The vorticity at which a superconducting ring nucleates in a non-uniform field

The linearized Ginzburg–Landau operator H = (−i∇ − A)² acts on the continuum ring 2/3 < r < 1, with ∂ψ/∂r = 0 at r = 2/3 and ∂ψ/∂r = 0 at r = 1. The field is B = 8 − 16r², in the hole too, plus a line of 0.25 flux quanta at the centre, so A_φ = 0.25/r + 4r − 4r³. Which angular factor e^(imφ) has the lowest level E, and what is E?

Bounds are rounded outwards (lower ones down, upper ones up). Gaps come from the printed numbers.

The enclosed flux is Φ = 0.25 + 4r² − 4r⁴ quanta, and sector m has the potential (m − Φ)²/r². Since 0.25 ≤ Φ ≤ 1.25, any m < 0 or m > 2 has a higher potential everywhere than the nearer of those two, and can't be lowest. Put r = 2/3 + (1/3)x and call the radial function f(x). For f > 0 obeying the boundary conditions, a sector's lowest level lies within the range of Hf/f (Barta). When its numerator and denominator are expanded in x^j(1 − x)^(n − j), with n the larger degree, Hf/f is a weighted mean of the ratios of their coefficients. Numerical solutions suggest separating the sectors at 1.

m = 1: Hf = [−(419904 + 419904x + 104976x²)f″ − (209952 + 104976x)f′ + (5929 + 9856x − 32864x² − 50432x³ + 38752x⁴ + 59392x⁵ + 24064x⁶ + 4096x⁷ + 256x⁸)f]/(46656 + 46656x + 11664x²), with f′(1) = 0 and f′(0) = 0.
  f = 1, f′ = 0,
  Hf/f = (5929 + 9856x − 32864x² − 50432x³ + 38752x⁴ + 59392x⁵ + 24064x⁶ + 4096x⁷ + 256x⁸)/(46656 + 46656x + 11664x²).
The ratios are 5929/46656 ≈ 0.13, 57288/419904 ≈ 0.14, 202140/1644624 ≈ 0.12, 291384/3662496 ≈ 0.08, 53622/5073840 ≈ 0.01, −270216/4478976 ≈ −0.06, −189540/2461104 ≈ −0.08, 52488/769824 ≈ 0.07, 59049/104976 ≈ 0.56, all below 1.

m = 0: Hf = [−(419904 + 419904x + 104976x²)f″ − (209952 + 104976x)f′ + (160801 + 51328x − 188384x² − 133376x³ + 28384x⁴ + 59392x⁵ + 24064x⁶ + 4096x⁷ + 256x⁸)f]/(46656 + 46656x + 11664x²).
  f = 25 + 3x² − 2x³, f′ = 6x − 6x²,
  Hf/f = (1500601 + 2542912x + 811651x² − 1612450x³ + 41792x⁴ + 1461440x⁵ + 953504x⁶ + 223808x⁷ − 40192x⁸ − 35840x⁹ − 7424x¹⁰ − 512x¹¹)/(1166400 + 1166400x + 431568x² + 46656x³ − 58320x⁴ − 23328x⁵).
The ratios are 1500601/1166400 ≈ 1.29, 19049523/13996800 ≈ 1.36, 108773826/76247568 ≈ 1.43, 367722614/248874768 ≈ 1.48, 816709398/540731376 ≈ 1.51, 1252073250/820947312 ≈ 1.53, 1356662088/888435216 ≈ 1.53, 1046982024/685108368 ≈ 1.53, 571711689/368780688 ≈ 1.55, 214555635/131908176 ≈ 1.63, 50865246/28203552 ≈ 1.80, 5839290/2729376 ≈ 2.14, all above 1.

m = 2: Hf = [−(419904 + 419904x + 104976x²)f″ − (209952 + 104976x)f′ + (61009 − 31616x + 122656x² + 32512x³ + 49120x⁴ + 59392x⁵ + 24064x⁶ + 4096x⁷ + 256x⁸)f]/(46656 + 46656x + 11664x²).
  f = 41 − 3x² + 2x³, f′ = −6x + 6x²,
  Hf/f = (5020793 − 2555968x − 192979x² − 339710x³ + 1582720x⁴ + 2582848x⁵ + 904288x⁶ + 88000x⁷ + 57088x⁸ + 35840x⁹ + 7424x¹⁰ + 512x¹¹)/(1912896 + 1912896x + 338256x² − 46656x³ + 58320x⁴ + 23328x⁵).
The ratios are 5020793/1912896 ≈ 2.62, 52672755/22954752 ≈ 2.29, 250390956/124676496 ≈ 2.01, 711335764/404705808 ≈ 1.76, 1342063326/872665488 ≈ 1.54, 1770792858/1313004816 ≈ 1.35, 1681801812/1407179952 ≈ 1.20, 1170760716/1074709296 ≈ 1.09, 602984817/573483888 ≈ 1.05, 226423755/203735088 ≈ 1.11, 56914488/43390080 ≈ 1.31, 7190856/4199040 ≈ 1.71, all above 1.

So the ground state has m = 1. Polynomials fitted to flatten Hf/f about the numerical energies, checked exactly, for it and for m = 2, which lies about 1.42 higher:
degree | E ≥ | E ≤ | m = 2 level ≥ | ≤ | E's gap/splitting | seconds
3 | −0.03 | 0.44 | 1.24 | 2.23 | 0.33 | 0.01
4 | 0.02 | 0.22 | 1.48 | 1.61 | 0.14 | 0.02
6 | 0.11411 | 0.11505 | 1.53865 | 1.53920 | 6.6e-4 | 0.03
8 | 0.114562 | 0.114576 | 1.538905 | 1.538927 | 9.9e-6 | 0.03

The candidate sectors' lowest levels are about 1.595 (m = 0), 0.115 (m = 1) and 1.539 (m = 2).

The lowest sector as B is scaled, with the flux line fixed:
factor | m | lower | upper
0.3 | 0 | 0.3439 | 0.3440
0.55 | 1 | 0.1947 | 0.1948
0.85 | 1 | 0.0980 | 0.0981
1 | 1 | 0.1145 | 0.1146
1.1 | 1 | 0.1495 | 0.1496
So E is lower at factor 0.55 than at 0.3, although the field is stronger.